Two-dimensional OH⁸⁺ at a bond length of 0.08: a moment bootstrap for the energy, and which identities to add

An electron moves in the xz plane around two fixed nuclei on the z axis: A, of charge 8, at z = −0.04, and B, of charge 1, at z = 0.04. Its distances are a from A and b from B. E is the ground-state energy. In atomic units, without the constant Coulomb energy between A and B,
  H = −∇²/2 + V, with V = −8/a − 1/b.
A large variational calculation gives E ≈ −142.109 (computed), and the continuum starts at 0. The task is to prove a lower bound without a basis set.

The configurations are |a − b| ≤ 0.08 ≤ a + b. Let c = (a² + b² − 0.0064)/(2ab), the cosine of the angle between the directions to A and B. The lowest state is unique and has no nodes, so it is a function of a and b. With Δ = ∇²,
  |∇a|² = 1, |∇b|² = 1, ∇a·∇b = c, Δa = 1/a, Δb = 1/b.

Let ψ be the lowest state, ⟨X⟩ the mean of X with weight |ψ|², and g = ∇ ln ψ. For any function f, ⟨f(H − E)⟩ = 0, which after integrating by parts reads
  ⟨f|g|²/2 + f(V − E) − Δf/4⟩ = 0.
For any vector field Y, integrating by parts gives
  ⟨Y·g + div Y/2⟩ = 0,
where div(h∇v) = ∇h·∇v + hΔv. Here Y and ∇f must stay bounded near the charges, have no jumps, and grow at most like a power, so that no boundary term is left. The bootstrap keeps a few of these identities, forgets that they come from a wave function, and allows any probability distribution of the configuration and of g that satisfies them. The bound is the lowest energy of any allowed distribution. An identity that this distribution already satisfies can't improve it alone. One that it violates may not either, if other distributions tie with it. To prove a bound, add the identities with multipliers, so that f and Y become sums. Completing the square in g gives
  ⟨f(V − E) − Δf/4 + div Y/2 − |Y|²/(2f)⟩ ≤ 0, provided that f ≥ 0.
So if the function in these brackets is nowhere negative with E₀ in place of E, then (E − E₀)⟨f⟩ ≥ 0, and E ≥ E₀. “Proved” means that this was verified rigorously for all configurations by Bernstein subdivision. Proved bounds are rounded down, and the gaps and their percentages come from the bounds and E as printed. Limits are for ε → 0⁺, and a vanishing probability can still add to a mean that is large there. The distributions are rounded, so they meet even the kept identities only to within about 3% of their terms.

Each round scans a list of 30 simple identities for single additions, taking each f with its matching Y. It also looks for groups, by adding all the identities up to some degree and, if they gain, dropping the least useful in turn. It sets aside additions that gain too little, are numerically doubtful, or would bring more than 6 new identities or 17 in all. Of the rest it keeps the one with the largest estimate of ln(old gap/new gap)/(n + 1), even if another has a better bound. Here n is the number of identities added, and the gap is to the computed E. Any other additions shown are picked afterwards, and only if their bounds are worse and don't nearly tie. The tests on the distributions also come afterwards, and play no part in the choice.

Start with (1), (2) and (3):
  (1) f = 1: ⟨|g|²⟩/2 − 8⟨1/a⟩ − ⟨1/b⟩ − E = 0.
  (2) Y = ∇a: ⟨∇a·g⟩ + ⟨1/a⟩/2 = 0.
  (3) Y = ∇b: ⟨∇b·g⟩ + ⟨1/b⟩/2 = 0.
With f = 1 and Y = 16∇a + 2∇b, E ≥ −162 is proved, which leaves a gap of 20 to the computed E.
The allowed distribution with the lowest energy is about this one (computed), which no wave function has:
  probability 1 at a = 0.1, b = 0.18 (on the axis, on the side of A), with g = −16∇a − 2∇b
  probability 30ε at a = 0.08 + ε, b = ε (at B), with g = −16∇a − 2∇b
  probability 26ε at a = ε, b = 0.08 + ε (at A), with g = −16∇a − 2∇b

Round 1. Some of the candidate identities, tested on this distribution with E = −162:
  (4) f = a²: ⟨a²|g|²⟩/2 − 1 − ⟨a²/b⟩ − 8⟨a⟩ − E⟨a²⟩ = 0.
    Here the left side is 1.62 − 1.00 − 0.25 − 0.80 + 1.62 ≈ 1.19.
  (5) Y = a²∇a: ⟨a²∇a·g⟩ + 3⟨a⟩/2 = 0.
    Here the left side is −0.180 + 0.150 ≈ −0.030.
  (6) Y = a²∇b: ⟨a²∇b·g⟩ + ⟨a²/b⟩/2 + ⟨ac⟩ = 0.
    Here the left side is −0.180 + 0.124 + 0.100 ≈ 0.044.
  (7) f = b: ⟨b|g|²⟩/2 − ⟨1/b⟩/4 − 1 − 8⟨b/a⟩ − E⟨b⟩ = 0.
    Here the left side is 29.2 − 8.9 − 1.0 − 31.0 + 29.2 ≈ 17.5.
  (8) Y = b∇a: ⟨b∇a·g⟩ + ⟨b/a⟩/2 + ⟨c⟩/2 = 0.
    Here the left side is −3.24 + 1.94 + 0.50 ≈ −0.80.
  (9) Y = b∇b: ⟨b∇b·g⟩ + 1 = 0.
    Here the left side is −3.24 + 1.00 ≈ −2.24.
  (10) f = a³: ⟨a³|g|²⟩/2 − 9⟨a⟩/4 − ⟨a³/b⟩ − 8⟨a²⟩ − E⟨a³⟩ = 0.
    Here the left side is 0.162 − 0.225 − 0.021 − 0.080 + 0.162 ≈ −0.002.
  (11) Y = a³∇a: ⟨a³∇a·g⟩ + 2⟨a²⟩ = 0.
    Here the left side is −0.0180 + 0.0200 ≈ 0.0020.
  (12) Y = a³∇b: ⟨a³∇b·g⟩ + ⟨a³/b⟩/2 + 3⟨a²c⟩/2 = 0.
    Here the left side is −0.0180 + 0.0105 + 0.0150 ≈ 0.0075.
  (13) f = b²: ⟨b²|g|²⟩/2 − 1 − 8⟨b²/a⟩ − ⟨b⟩ − E⟨b²⟩ = 0.
    Here the left side is 5.25 − 1.00 − 3.92 − 0.18 + 5.25 ≈ 5.40.
  (14) Y = b²∇a: ⟨b²∇a·g⟩ + ⟨b²/a⟩/2 + ⟨bc⟩ = 0.
    Here the left side is −0.583 + 0.245 + 0.180 ≈ −0.158.
  (15) Y = b²∇b: ⟨b²∇b·g⟩ + 3⟨b⟩/2 = 0.
    Here the left side is −0.583 + 0.270 ≈ −0.313.
  (16) f = a: ⟨a|g|²⟩/2 − ⟨1/a⟩/4 − 8 − ⟨a/b⟩ − E⟨a⟩ = 0.
    Here the left side is 16.2 − 9.0 − 8.0 − 3.0 + 16.2 ≈ 12.4.
  (17) Y = a∇a: ⟨a∇a·g⟩ + 1 = 0.
    Here the left side is −1.80 + 1.00 ≈ −0.80.
  (18) Y = a∇b: ⟨a∇b·g⟩ + ⟨a/b⟩/2 + ⟨c⟩/2 = 0.
    Here the left side is −1.80 + 1.48 + 0.50 ≈ 0.18.
Adding identities to those kept so far would give (computed):
  (7), (8) and (9): E ≥ −148.8
  (10), (11) and (12): E ≥ −150.0
  (13), (14) and (15): E ≥ −152.6
  (4), (5) and (6): E ≥ −146.3
  (16), (17) and (18): E ≥ −148.7
Keep (4), (5) and (6). Leaving one of them out would give, for example (computed):
  (4) and (5) alone: no gain (meaning under about 1% of what is left to gain)
  (4) and (6) alone: E ≥ −152.9
With f = 1 + 0.5a² and Y = (16 − 230a²)∇a + (0.54 + 230a²)∇b, E ≥ −146.5 is proved, which leaves a gap of 4.4.

Round 2. Adding identities to those kept so far would give (computed):
  (16), (17) and (18): E ≥ −145.3
  (18): E ≥ −145.4
  (15): E ≥ −145.7
  (8): E ≥ −146.2
  (9): E ≥ −145.7
  (9) and (18): E ≥ −143.3
Keep (9) and (18). With f = 1 + 0.7a² and Y = (16 − 110a²)∇a + (0.63 + 9a − 4.2b + 103a²)∇b, E ≥ −143.36 is proved, which leaves a gap of 1.3.
The allowed distribution with the lowest energy is about this one (computed), which no wave function has:
  probability 0.732 at a = 0.036, b = 0.08 (on the side of A), with g = −15.8∇a − 0.75∇b
  probability 0.19 at a = 0.123, b = 0.203 (on the axis, on the side of A), with g = −14.2∇a − 2.4∇b
  probability 0.078 at a = 0.147, b = 0.067 (on the axis, on the side of B), with g = −13.4∇a − 3.8∇b
  probability 10ε at a = ε, b = 0.08 + ε (at A), with g = −16∇a − 0.29∇b
  probability 4.4ε at a = 0.08 + ε, b = ε (at B), with g = −15.2∇a − 2∇b

Round 3. Some of the candidate identities, tested on this distribution with E = −143.36:
  (17) as above.
    Here the left side is −1.01 + 1.00 ≈ −0.01.
  (8) as above.
    Here the left side is −1.67 + 1.39 + 0.22 ≈ −0.06.
  (15) as above.
    Here the left side is −0.156 + 0.154 ≈ −0.002.
  (19) f = a²b: ⟨a²b|g|²⟩/2 − ⟨a²/b⟩/4 − ⟨b⟩ − ⟨a²⟩ − 8⟨ab⟩ − ⟨ac⟩ − E⟨a²b⟩ = 0.
    Here the left side is 0.107 − 0.020 − 0.102 − 0.006 − 0.061 − 0.041 + 0.111 ≈ −0.012.
  (20) Y = a²b∇a: ⟨a²b∇a·g⟩ + 3⟨ab⟩/2 + ⟨a²c⟩/2 = 0.
    Here the left side is −0.0128 + 0.0114 + 0.0024 ≈ 0.0010.
  (21) Y = a²b∇b: ⟨a²b∇b·g⟩ + ⟨a²⟩ + ⟨abc⟩ = 0.
    Here the left side is −0.0120 + 0.0055 + 0.0060 ≈ −0.0005.
  (7) as above.
    Here the left side is 13.6 − 3.9 − 1.0 − 22.2 + 14.7 ≈ 1.2.
Adding identities to those kept so far would give (computed):
  (17): no gain
  (8): E ≥ −143.10
  (15): no gain
  (19), (20) and (21): E ≥ −142.59
  (7) and (8): E ≥ −143.05
Keep (19), (20) and (21). Leaving one of them out would give, for example (computed):
  (19) and (21) alone: no gain
  (19) and (20) alone: E ≥ −143.32
With f = 1 + 2.34a² + 4.8a²b and Y = (16.001 − 110a² + 850a²b)∇a + (0.481 + 9.4a − 1.9b + 127a² − 770a²b)∇b, E ≥ −142.61 is proved, which leaves a gap of 0.50.

Round 4. Some of the candidate identities:
  (22) Y = ab²∇b: ⟨ab²∇b·g⟩ + 3⟨ab⟩/2 + ⟨b²c⟩/2 = 0.
Adding identities to those kept so far would give (computed):
  (22): E ≥ −142.42
  (8): E ≥ −142.58
  (16) and (17): E ≥ −142.57
  (17): E ≥ −142.57
Keep (22). With f = 1 + 2.46a² + 1.8a²b and Y = (16.0006 − 109a² + 850a²b)∇a + (0.5197 + 9a − 2.33b + 125a² − 960a²b + 140ab²)∇b, E ≥ −142.44 is proved, which leaves a gap of 0.33.

Round 5. Some of the candidate identities:
  (23) f = ab: ⟨ab|g|²⟩/2 − ⟨a/b⟩/4 − ⟨b/a⟩/4 − ⟨a⟩ − 8⟨b⟩ − ⟨c⟩/2 − E⟨ab⟩ = 0.
Adding identities to those kept so far would give (computed):
  (8): E ≥ −142.40
  (16) and (17): E ≥ −142.40
  (7), (13), (15), (16) and (23): E ≥ −142.29
Keep (7), (13), (15), (16) and (23). Leaving one of them out would give, for example (computed):
  (7), (13), (16) and (23) alone: E ≥ −142.35
  (7), (13), (15) and (16) alone: E ≥ −142.31
With f = 1 + 0.6a + 0.2b − 7.33a² − 2ab − 0.9b² + 41.8a²b and Y = (16.3844 − 263.7a² + 1540a²b)∇a + (0.5885 + 9.3a − 3.49b + 128.7a² + 8b² − 800a²b − 35ab²)∇b, E ≥ −142.296 is proved, which leaves a gap of 0.19.

With 17 identities, the gap is 0.94% of the first one, and 0.13% of the binding energy.